A stack of six layers of electrons

Fermions with the Coulomb interaction fill parallel planes, each with density 1/(πr_s²) and a neutralizing background in that plane, with no tunnelling. In Hartree units, we bound the ground-state energy per particle, ε, for d = 8, 20 and 40.

Layer | Height z | Charge | r_s | Flavours | Principal masses
1 | 0 | −1 | 15 | 2 | 0.5, 4.5
2 | d | −1 | 30 | 2 | 1, 9
3 | 3d | −1 | 15 | 1 | 2
4 | 4d | −1 | 30 | 4 | 1
5 | 5d | −1 | 20 | 6 | 0.5
6 | 6d | −1 | 15 | 1 | 2, 8

Bounds on ε are rounded outwards (lower ones down, upper ones up). Gaps and the trial's gain come from the printed numbers.

A layer with ν flavours has kinetic energy at least t = 1/(ν m r_s²), and its Fermi sea has the exchange energy −8/(3π√ν r_s), with m the masses' geometric mean and exchange reduced by the ellipse. From above, each layer is independently a sea, a polarized sea or a crystal (a polarized determinant of Gaussians on a triangular lattice). Let x be its share of the particles.

Layer | Share x | t | Exchange | Best state | Kinetic | Potential
1 | 16/65 | 0.00148 | −0.0372 | crystal | 0.00855 | −0.06495
2 | 4/65 | 0.000185 | −0.0186 | crystal | 0.00202 | −0.03470
3 | 16/65 | 0.00222 | −0.0566 | crystal | 0.00615 | −0.06852
4 | 4/65 | 0.000278 | −0.0141 | crystal | 0.00308 | −0.03426
5 | 9/65 | 0.000833 | −0.0173 | crystal | 0.00866 | −0.04871
6 | 16/65 | 0.00111 | −0.0549 | crystal | 0.00455 | −0.06939
So Σxt = 0.00133 and ε ≤ −0.0546.

From below (Onsager, Lieb–Narnhofer), smear each charge of layer i, and its background, over a ball of radius Rᵢ, and let zᵢⱼ be the layers' distances. By Newton's theorem that can only lower repulsion. The smeared energy is positive, once the self-energies 3x/(5R) are added. A sheet's potential is −2πn|z|, so unsmearing the backgrounds costs xᵢ⟨|zᵢⱼ + h − h′| − zᵢⱼ⟩/r_s,j² for each ordered pair of layers, h and h′ being heights in their balls. Within a layer that's 18xR/(35r_s²). For hollow shells 3/5 and 18/35 become 1/2 and 2/3.

d = 8 | 1 | 2 | 3 | 4 | 5 | 6
R | 14.9 | 15 | 14.1 | 13.5 | 13.1 | 13.6
R/r_s | 0.99 | 0.50 | 0.94 | 0.45 | 0.66 | 0.91
self-energy | 0.00991 | 0.00246 | 0.01047 | 0.00274 | 0.00634 | 0.01086
own background | 0.00838 | 0.00053 | 0.00793 | 0.00047 | 0.00233 | 0.00765
The overlap 5–6 (13.1 + 13.6 > 8) costs 0.00193, 1–2 (14.9 + 15 > 8) costs 0.00116, 3–4 (14.1 + 13.5 > 8) costs 0.00094, 4–5 (13.5 + 13.1 > 8) costs 0.00048 and 3–5 (14.1 + 13.1 > 16) costs 0.00018. The remaining overlaps 1–3, 2–3, 2–4, 3–6 and 4–6 together cost 0.00021. So ε ≥ 0.00133 − 0.04278 − 0.02729 − 0.00490, which certifies −0.0737.

d = 20 | 1 | 2 | 3 | 4 | 5 | 6
R | 15.8 | 22.4 | 15.8 | 20.5 | 18.3 | 15.6
R/r_s | 1.1 | 0.75 | 1.1 | 0.68 | 0.92 | 1.0
self-energy | 0.00935 | 0.00165 | 0.00935 | 0.00180 | 0.00454 | 0.00947
own background | 0.00889 | 0.00079 | 0.00889 | 0.00072 | 0.00326 | 0.00878
The overlap 1–2 (15.8 + 22.4 > 20) costs 0.00023, 5–6 (18.3 + 15.6 > 20) costs 0.00022, 3–4 (15.8 + 20.5 > 20) costs 0.00016 and 4–5 (20.5 + 18.3 > 20) costs 0.00013. So ε ≥ 0.00133 − 0.03616 − 0.03133 − 0.00074, which certifies −0.0669.

d = 40 | 1 | 2 | 3 | 4 | 5 | 6
R | 16.2 | 31.8 | 16.2 | 31.1 | 21.5 | 16.2
R/r_s | 1.1 | 1.1 | 1.1 | 1.0 | 1.1 | 1.1
self-energy | 0.00912 | 0.00116 | 0.00912 | 0.00119 | 0.00386 | 0.00912
own background | 0.00911 | 0.00112 | 0.00911 | 0.00109 | 0.00383 | 0.00911
The overlaps 1–2, 3–4 and 4–5 together cost 0.00001. So ε ≥ 0.00133 − 0.03357 − 0.03337 − 0.00001, which certifies −0.0657.

ε ≥ | d = 8 | d = 20 | d = 40
equal shells | −0.0771 (R = 11.1) | −0.0701 (R = 13.4) | −0.0696 (R = 14.1)
unequal shells | −0.0770 | −0.0696 | −0.0683
unequal balls | −0.0737 | −0.0669 | −0.0657
best gap/0.0559, the trial's gain over Σxt | 34% | 22% | 20%